Bazley's bounds for two electrons in a one-dimensional trap, with truncated Coulomb repulsion

Two electrons in ℝ have H = ½(p₁² + p₂² + r₁² + r₂²) + V in oscillator units, with V = 3/(1 + r) at distance r. E is the lowest level with odd relative parity (a triplet) and an unexcited centre of mass.

Bounds are rounded outwards (lower ones down, upper ones up). Gaps and other percentages come from the printed numbers.

Write the state as f(r) times the free r exp(−r²/4). On f, H = 2 + K + V, and means ⟨…⟩ have the weight r² exp(−r²/2). Here Krᵏ = k rᵏ − k(k + 1) rᵏ⁻², so Kr² = −6 + 2r² and Kr⁴ = −20r² + 4r⁴. ⟨Krᵏ⟩ = 0 and ⟨r⟩ = μ = 2√(2/π) ≈ 1.595769 give ⟨r²⟩ = 3, ⟨r³⟩ = 4μ, ⟨r⁴⟩ = 15, ⟨r⁵⟩ = 24μ, ⟨r⁶⟩ = 105, ⟨r⁷⟩ = 192μ, ⟨r⁸⟩ = 945 and ⟨r⁹⟩ = 1920μ.

K has eigenfunctions f₀ = 1, f₁ = 1 − (1/3)r² and f₂ = 1 − (2/3)r² + (1/15)r⁴, at 0, 2 and 4, and ⟨f₁²⟩ = ⟨1 − (2/3)r² + (1/9)r⁴⟩ = 1 − 2 + 5/3 = 2/3 and ⟨f₂²⟩ = ⟨1 − (4/3)r² + (26/45)r⁴ − (4/45)r⁶ + (1/225)r⁸⟩ = 1 − 4 + 26/3 − 28/3 + 21/5 = 8/15. If P projects on the first n, Schwarz's inequality gives Bazley's V ≥ P(PV⁻¹P)⁻¹P. K plus this smaller operator is an n × n matrix with all other levels untouched, so its levels are lower bounds. V⁻¹ = (1 + r)/3 needs
⟨f₀|1 + r|f₀⟩ = ⟨1 + r⟩ = 1 + μ
⟨f₀|1 + r|f₁⟩ = ⟨1 + r − (1/3)r² − (1/3)r³⟩ = 1 + μ − 1 − (4/3)μ = −(1/3)μ
⟨f₁|1 + r|f₁⟩ = ⟨1 + r − (2/3)r² − (2/3)r³ + (1/9)r⁴ + (1/9)r⁵⟩ = 2/3 + μ
⟨f₀|1 + r|f₂⟩ = ⟨1 + r − (2/3)r² − (2/3)r³ + (1/15)r⁴ + (1/15)r⁵⟩ = −(1/15)μ
⟨f₁|1 + r|f₂⟩ = ⟨1 + r − r² − r³ + (13/45)r⁴ + (13/45)r⁵ − (1/45)r⁶ − (1/45)r⁷⟩ = −(1/3)μ
⟨f₂|1 + r|f₂⟩ = ⟨1 + r − (4/3)r² − (4/3)r³ + (26/45)r⁴ + (26/45)r⁵ − (4/45)r⁶ − (4/45)r⁷ + (1/225)r⁸ + (1/225)r⁹⟩ = 8/15 + μ.
Normalized, V⁻¹ ≈ [[0.8653, −0.2172, −0.04856], [−0.2172, 1.131, −0.2974], [−0.04856, −0.2974, 1.331]], which is inverted before rounding.
n = 1 gives the level 3/(1 + μ) ≈ 1.156 < 2, so E − 2 ≥ 1.155.
For n = 2, inverting and adding K gives [[1.2142, 0.2331], [0.2331, 2.9287]], with lowest eigenvalue 2.07145 − √(0.85725² + 0.2331²) ≈ 1.183 < 4, so E − 2 ≥ 1.183.
For n = 3, inverting and adding K gives [[1.2275, 0.2629, 0.1035], [0.2629, 2.9955, 0.2320], [0.1035, 0.2320, 4.8071]], with lowest eigenvalue 1.188 < 6, so E − 2 ≥ 1.187.

Rayleigh–Ritz in the same functions gives upper bounds. Here are the bounds on E − 2, with gaps relative to V's shift of this level, about 1.19.
n | lower | upper | gap
1 | 1.155 | 1.239 | 7.1%
2 | 1.183 | 1.196 | 1.1%
4 | 1.1896 | 1.1924 | 0.24%
8 | 1.19141 | 1.19200 | 0.050%
16 | 1.19183 | 1.19197 | 0.012%
32 | 1.191931 | 1.191956 | 0.0021%
The last step divides the gap by 0.012/0.0021 ≈ 5.7, and 97% of the rest is the lower bound's, measured from the middle of the final enclosure. Inner projections and Rayleigh–Ritz on 12 powers of r, odd ones included (80 ms), give 1.1919551421 ≤ E − 2 ≤ 1.1919551504. Altogether 3.1919551421 ≤ E ≤ 3.1919551504.